A particle in a floor plan of 15 rectangles

· · · · · A · ·
· · · · · B · ·
· · · · · C · ·
· D E F G H I J
K L M N O · · ·

The columns are 1, 4, 2, 4, 1, 2, 4 and 4 wide, and the rows, from the top, 2, 1, 2, 4 and 1 high. Bound the lowest eigenvalue λ of the continuum −∇² in the lettered region, with ψ = 0 on its walls. Is the five-point finite-difference eigenvalue a bound here?

Bounds are rounded outwards (lower ones down, upper ones up). Gaps and percentages come from the printed bounds.

Enlarging the region lowers λ, so the enclosing 22×10 box gives λ ≥ π²(1/484 + 1/100) ≥ 0.1190. Rounding it into a disc of the same area 106 also lowers it (Faber–Krahn), so λ ≥ 2.4048²π/106 ≥ 0.1713. Along a wall-to-wall chord of length ℓ, the kinetic energy is at least π²/ℓ² per unit probability. Summed over the axis-parallel chords through a point, 1/ℓ² is 1/441 + 1/81 = 58/3969 in H; 1/441 + 1/25 = 466/11025 in D, E, F and G; 1/144 + 1/25 = 169/3600 in L, M, N and O; 1/441 + 1/16 = 457/7056 in I and J; 1/81 + 1/4 = 85/324 in A, B and C; 1/144 + 1 = 145/144 in K. So λ ≥ 58π²/3969 ≥ 0.1442.

The inscribed 11×5 rectangle DEFGLMNO gives λ ≤ 146π²/3025 ≤ 0.4764. A better trial state mixes the normalized ground states of two rectangles, each extended by zero: u₁ on DEFGLMNO (11×5, level 0.4764) and u₂ on DEFGHIJ (21×4, level 0.6393). Where they overlap, (∫uᵢuⱼ, ∫∇uᵢ·∇uⱼ) is (0.588, 0.246) for u₁u₂. These are rounded to the safe side, and ψ = 5u₁ + u₂ has ∫ψ² ≥ 31.88 and ∫|∇ψ|² ≤ 15.0093, so λ ≤ 0.4709.

Hersch's method gives each shared edge its own number p, and adds p∫ψ² over that edge to the energy on one side and −p∫ψ² on the other, which changes nothing in total. Each rectangle then separates into intervals with these Robin coefficients at their ends (∞ at walls), and λ is at least the lowest rectangle's level. The table gives each interval's two coefficients and its ground state, with rounded constants and coordinates measured within the rectangle, and adds up the exact levels, each rounded down.

rectangle | x ends: ground state | y ends: ground state | level ≥
A | (∞, ∞): sin(πx/2) | (−1.431, ∞): sinh(1.42(2−y)) | 2.4674 − 2.0202 = 0.4472
B | (∞, ∞): sin(πx/2) | (−1.421, 1.431): sinh(1.42(1−y) + 2.8) | 2.4674 − 2.0175 = 0.4499
C | (∞, ∞): sin(πx/2) | (−1.421, 1.421): exp(−1.421y) | 2.4674 − 2.0193 = 0.4481
D | (∞, −0.174): sin(0.232x) | (0.857, ∞): sin(0.627(4−y)) | 0.0536 + 0.3936 = 0.4472
E | (0.174, −0.044): cos(0.230x − 0.65) | (0.863, ∞): sin(0.628(4−y)) | 0.0527 + 0.3945 = 0.4472
F | (0.044, 0.197): cos(0.227x − 0.19) | (0.871, ∞): sin(0.629(4−y)) | 0.0514 + 0.3956 = 0.4470
G | (−0.197, 0.235): sinh(0.0905(1−x) + 0.41) | (1.426, ∞): sin(0.675(4−y)) | −0.0082 + 0.4554 = 0.4472
H | (−0.235, 0.413): sinh(0.0849(2−x) + 0.21) | (∞, 1.421): sin(0.675y) | −0.0073 + 0.4550 = 0.4477
I | (−0.413, 0.443): sinh(0.412(4−x) + 1.7) | (∞, ∞): sin(πy/4) | −0.1697 + 0.6168 = 0.4471
J | (−0.443, ∞): sinh(0.411(4−x)) | (∞, ∞): sin(πy/4) | −0.1691 + 0.6168 = 0.4477
K | (∞, −3.082): sinh(3.07x) | (∞, ∞): sin(πy) | −9.4170 + 9.8696 = 0.4526
L | (3.082, −0.185): sin(0.176x + 0.057) | (∞, −0.857): sin(0.646y) | 0.0308 + 0.4169 = 0.4477
M | (0.185, −0.059): cos(0.219x − 0.70) | (∞, −0.863): sin(0.632y) | 0.0480 + 0.3999 = 0.4479
N | (0.059, 0.295): cos(0.265x − 0.22) | (∞, −0.871): sin(0.614y) | 0.0700 + 0.3771 = 0.4471
O | (−0.295, ∞): sin(1.36(1−x)) | (∞, −1.426): sinh(1.18y) | 1.8406 − 1.3922 = 0.4484

Hence λ ≥ 0.4470, set by F. Subdividing tightens this. Each row below uses the optimal p on its grid for the lower bound, and Rayleigh–Ritz with piecewise biquadratic functions for the upper one. Graded parts grow as 1:3:5:… from both ends.

parts per side | numbers p | functions | lower | upper | gap/upper | time
1 | 17 | 35 | 0.4472 | 0.4595 | 2.7% | 9 ms
2 equal | 94 | 189 | 0.4503 | 0.4561 | 1.3% | 30 ms
4 equal | 428 | 857 | 0.4524 | 0.4549 | 0.55% | 60 ms
8 equal | 1816 | 3633 | 0.4535 | 0.4546 | 0.24% | 0.2 s
8 graded | 1816 | 3633 | 0.45395 | 0.45446 | 0.11% | 0.2 s
16 graded | 7472 | 14945 | 0.45428 | 0.45443 | 0.033% | 1.2 s

The certificate's 0.4470 closes 97% of the gap between Faber–Krahn's 0.1713 and the upper bound 0.45443.

On a box, the five-point Laplacian always underestimates λ. On this region it gives, in floating point:

spacing | inner points | eigenvalue | verdict
1/2 | 361 | 0.45293 | too low
1/3 | 859 | 0.45407 | too low
1/4 | 1569 | 0.45437 | inside the enclosure
1/6 | 3625 | 0.45452 | too high
1/8 | 6529 | 0.45454 | too high

It errs on both sides, so it is no bound of either kind.